Replacing the long-range repulsion in a C₁₂H₁₀ hydrocarbon with one square and one hexagon by a short-range lower bound

The molecule is C₁₂H₁₀, with the SMILES C=CC=C1C=C2C1=CC=CC2=C. Its 12 carbons, numbered in that order, have one π orbital each, and the 13 bonds are 1–2–…–12, 4–7 and 6–11. The Hamiltonian is H = −Σ tᵢⱼhᵢⱼ + U Σ nᵢ↑nᵢ↓ + Σ Vᵢⱼ(nᵢ − 1)(nⱼ − 1), where hᵢⱼ = Σσ (c†ᵢσ cⱼσ + h.c.) hops along a bond. The hopping tᵢⱼ is 2.6 eV on 1–2, 3–4, 5–6, 7–8, 9–10 and 11–12, and 2.2 eV on the other bonds, with U = 11.26 eV. The geometry is idealized as flat, with bonds of 1.4 Å, regular rings, radial bonds from the rings and 120° angles in the chains; 1–2–3–4 and 2–3–4–7 are trans. The last sum has each pair of atoms once. At r Å apart, Vᵢⱼ is Ohno's form U/√(1 + (Ur/14.4)²) rounded to 0.01 eV, which at the shortest distances gives 7.59 eV at 1.40 Å, 6.11 eV at 1.98 Å and 5.25 eV at 2.425 Å.

E₀ is the lowest energy of this finite Pariser–Parr–Pople model with 12 π electrons. How much of the repulsion can a short-range model keep, while staying below it as an operator?

Bounds are rounded outwards (lower ones down, upper ones up), and the uniform repulsion W is rounded down. Errors come from the printed numbers.

Up to one-body terms the repulsion is ½Σᵢⱼ Vᵢⱼnᵢnⱼ, with Vᵢᵢ = U. Some of its rows are:
atom 1: 11.26, 7.59, 5.25, 3.67, 3.08, 2.50, 2.79, 2.34, 1.93, 1.83, 2.02, 1.81
atom 2: 7.59, 11.26, 7.59, 5.25, 4.30, 3.24, 3.60, 2.81, 2.28, 2.18, 2.48, 2.19
atom 3: 5.25, 7.59, 11.26, 7.59, 4.99, 3.98, 4.99, 3.76, 2.84, 2.61, 2.93, 2.44
atom 4: 3.67, 5.25, 7.59, 11.26, 7.59, 6.11, 7.59, 4.81, 3.57, 3.37, 4.01, 3.16
atom 5: 3.08, 4.30, 4.99, 7.59, 11.26, 7.59, 6.11, 4.01, 3.37, 3.57, 4.81, 4.01
atom 6: 2.50, 3.24, 3.98, 6.11, 7.59, 11.26, 7.59, 5.25, 4.68, 5.25, 7.59, 5.25

Put xᵢ = nᵢ − 1, so that Σxᵢ = 0; all eigenvalues below are on such neutral vectors. If V − W is positive semidefinite on them, dropping ½x·(V − W)x can only lower the energy. This is Onsager's argument, and it leaves the repulsion W and a one-body potential. The simpler model's ground state, tried in the full H, also gives an upper bound. A uniform on-site W can be as large as V's least eigenvalue, 1.578 eV, whose charge pattern is (0.01, −0.08, 0.17, −0.38, 0.29, −0.46, 0.47, −0.28, 0.21, −0.22, 0.35, −0.09). With W = 1.57 eV, the dropped term's mean in H's numerical ground state is spread over V's eigenvectors as follows.

eigenvalue v | ⟨x²⟩ along it | ½(v − 1.57)⟨x²⟩
1.578 | 0.7306 | 0.003
2.131 | 0.6138 | 0.172
2.533 | 0.6336 | 0.305
2.742 | 0.5530 | 0.324
3.604 | 0.5311 | 0.540
4.461 | 0.4855 | 0.702
5.622 | 0.2543 | 0.515
6.150 | 0.2306 | 0.528
11.575 | 0.1355 | 0.678
12.556 | 0.1335 | 0.733
20.853 | 0.0546 | 0.526

A small semidefinite program then chooses, for each of three ranges, a W that is positive semidefinite on neutral vectors and makes that mean nearly least, and V − W ⪰ 0 is checked exactly after rounding. The longest-ranged W is not shown. The table has each entry where some W isn't 0.

atom or pair | V | W on-site | W up to one bond
1 | 11.26 | 6.13 | 5.95
2 | 11.26 | 0.15 | 4.22
3 | 11.26 | 3.74 | 3.92
4 | 11.26 | 0.15 | 3.81
5 | 11.26 | 2.86 | 4.90
6 | 11.26 | 1.17 | 3.35
7 | 11.26 | 1.56 | 3.09
8 | 11.26 | 1.80 | 5.52
9 | 11.26 | 1.75 | 5.82
10 | 11.26 | 2.85 | 3.83
11 | 11.26 | 0.15 | 4.61
12 | 11.26 | 5.34 | 6.21
1–2 | 7.59 | 0 | 1.76
2–3 | 7.59 | 0 | 0.90
3–4 | 7.59 | 0 | 1.13
4–5 | 7.59 | 0 | 1.32
4–7 | 7.59 | 0 | 0.84
5–6 | 7.59 | 0 | 1.00
6–7 | 7.59 | 0 | 0.64
6–11 | 7.59 | 0 | 1.46
7–8 | 7.59 | 0 | 1.37
8–9 | 7.59 | 0 | 2.40
9–10 | 7.59 | 0 | 1.68
10–11 | 7.59 | 0 | 1.14
11–12 | 7.59 | 0 | 2.09

Each interacting model's energy is certified by Barta's inequality in Lieb's cone of spin-reflection-positive states, in about 4.4 s. The best determinant found, which breaks spin symmetry with |n↑ − n↓| up to 0.46, gives −25.016 eV, which is 1.914 eV above the last row's upper bound. Errors are measured from that bound, as shares of this correlation energy.

W | largest eigenvalue of V − W | dropped term's mean in H's state | Σ⟨nᵢ↑nᵢ↓⟩ in the simpler model | E₀ ≥ | E₀ ≤ | lower bound's error
none (Hartree) | 20.85 | 8.447 | 3.00 | −37.358 | −24.596 | 545%
uniform on-site | 19.28 | 5.026 | 2.68 | −32.900 | −25.698 | 312%
on-site | 18.53 | 3.670 | 2.49 | −31.268 | −26.029 | 227%
up to one bond | 13.73 | 1.590 | 2.35 | −28.694 | −26.718 | 92%
up to two bonds | 8.99 | 0.746 | 2.25 | −27.721 | −26.881 | 41%
all of V | 0.00 | 0.000 | 2.18 | −26.931 | −26.930 | –

Cutting V off in the fluctuations x, while keeping the one-body potential, isn't safe. Taking U alone or U and the bonds' Vᵢⱼ as W leaves least eigenvalues of −9.68 and −11.24 eV in V − W, and gives energies of about −15.725 and −41.511 eV, the first of which is above E₀.